Effective mass along ∇z from the ground state's density, in a body-centred tetragonal lattice with space group I4cm

In the infinite continuum, H = −∇² + (∇²√ρ)/√ρ has ground state √ρ, where

ρ = 1 + 0.2 C₁ + 0.4 C₂
C₁ = sin 2z
C₂ = sin 2x sin y cos z − sin x sin 2y cos z

The coordinates are the phases of the reciprocal basis vectors, in which ∇² = ∂x² + ∂y² + 0.75∂z². For small k along ∇z the lowest band is φ|k|². Bound φ = m/m*, which is also a mean-field condensate's superfluid fraction at this density.

Bounds are rounded outwards (lower ones down, upper ones up). Percentages come from the printed numbers.

For periodic u, the state √ρ exp(iκ(z + u)) has energy κ²J, where J = ⟨ρ|∇(z + u)|²⟩ is a mean over the cell. The best u is exact to order κ², so φ = min J/0.75. Subdividing the cell proves 0.28 ≤ ρ ≤ 1.72, so φ ≥ 0.28. By Cauchy–Schwarz, any conserved current also gives a lower bound. A uniform one gives φ ≥ 1/⟨1/ρ⟩ ≥ 0.92, and straight streamlines (Leggett) the mean of each line's harmonic mean, φ ≥ 0.93. At fixed z, ρ averages to 1 + 0.2 sin 2z, so the best u(z) gives the harmonic mean of that, φ ≤ 0.980.

Any u has a residual r = ∇·ρ∇(z + u), and correcting it would lower J by exactly ⟨r (−∇·ρ∇)⁻¹ r⟩. Replacing ρ there by its extremes puts the minimum between J − R/0.28 and J − R/1.72, where R = ⟨r (−∇²)⁻¹ r⟩. These twelve waves are needed, with −∇²f = tf:

wave | t | mean square
f₁ = cos 2z | 3 | 1/2
f₂ = sin 2x sin y sin z − sin x sin 2y sin z | 5.75 | 1/4
f₃ = sin 2z | 3 | 1/2
f₄ = cos x cos y sin 2z | 5 | 1/8
f₅ = sin 2x sin y cos z − sin x sin 2y cos z | 5.75 | 1/4
f₆ = cos 2x sin 2z + cos 2y sin 2z | 7 | 1/2
f₇ = sin 2x sin y cos 3z − sin x sin 2y cos 3z | 11.75 | 1/4
f₈ = sin 4z | 12 | 1/2
f₉ = cos 3x cos y sin 2z + cos x cos 3y sin 2z | 13 | 1/4
f₁₀ = cos 4x sin 2z + cos 4y sin 2z | 19 | 1/2
f₁₁ = cos 3x cos 3y sin 2z | 21 | 1/8
f₁₂ = cos 4x cos 2y sin 2z + cos 2x cos 4y sin 2z | 23 | 1/4

∇z·∇C₁ = 1.5 f₁ and ∇z·∇C₂ = −0.75 f₂. So u = 0 has r = 0.3 f₁ − 0.3 f₂ and R = 0.3²×(1/2)/3 + 0.3²×(1/4)/5.75 ≈ 0.01891, giving 0.909 ≤ φ ≤ 0.986, which gains nothing from below. Next vary u in f₁ and f₂.

−∇·(C₁∇f₁) = 3 f₈
−∇·(C₂∇f₁) = (3/4) f₅ + (9/4) f₇
−∇·(C₁∇f₂) = (17/8) f₅ − (29/8) f₇
−∇·(C₂∇f₂) = (3/8) f₃ − (5/8) f₄ − (7/16) f₆ + (13/8) f₉ − (19/16) f₁₀ − (21/8) f₁₁ + (23/16) f₁₂

With coefficients c₁ and c₂, J = 0.75 − 0.3 c₁ + 0.15 c₂ + 1.5 c₁² + 1.4375 c₂². Near its minimum, u = 0.1 f₁ − 0.05 f₂ has J ≈ 0.73109 and
r = −0.0125 f₂ + 0.0075 f₃ − 0.0125 f₄ − 0.00875 f₅ − 0.00875 f₆ − 0.12625 f₇ − 0.06 f₈ + 0.0325 f₉ − 0.02375 f₁₀ − 0.0525 f₁₁ + 0.02875 f₁₂.
Then R ≈ 0.000579 (its largest parts being 59% from f₇, 26% from f₈ and 3.5% from f₉), so 0.9720 ≤ φ ≤ 0.9744. The best u has the symmetry of ∇z·∇ρ, and all such waves up to a cutoff give:

symmetrized waves in u | J/0.75 ≤ | φ ≥ | φ ≤ | width/(1 − φ) | time
8 with t ≤ 5.75 | 0.9748 | 0.9720 | 0.9744 | 9.2% | 0.6 ms
20 with t ≤ 13 | 0.97403 | 0.97364 | 0.97397 | 1.3% | 0.7 ms
47 with t ≤ 23.75 | 0.973921 | 0.973847 | 0.973909 | 0.24% | 1 ms
106 with t ≤ 44 | 0.9738978 | 0.9738900 | 0.9738966 | 0.025% | 2 ms
238 with t ≤ 77.75 | 0.97389506 | 0.97389476 | 0.97389502 | 0.0010% | 7 ms

So 1.02680471 ≤ m*/m ≤ 1.02680500. Second order in ρ − 1 gives 1 − 0.01891/0.75, which is provably too high, by about 3.4% of 1 − φ. Along ∇x, φ lies in [0.9816, 0.9817], so that direction is lighter.

Changing the modulation gives:

ρ | second order | certified φ
1 + 0.1 C₁ + 0.2 C₂ | 0.9937 | [0.9936, 0.9937]
1 + 0.4 C₂ | 0.9948 | [0.9946, 0.9947]
1 + 0.2 C₁ | 0.9800 | [0.9797, 0.9798]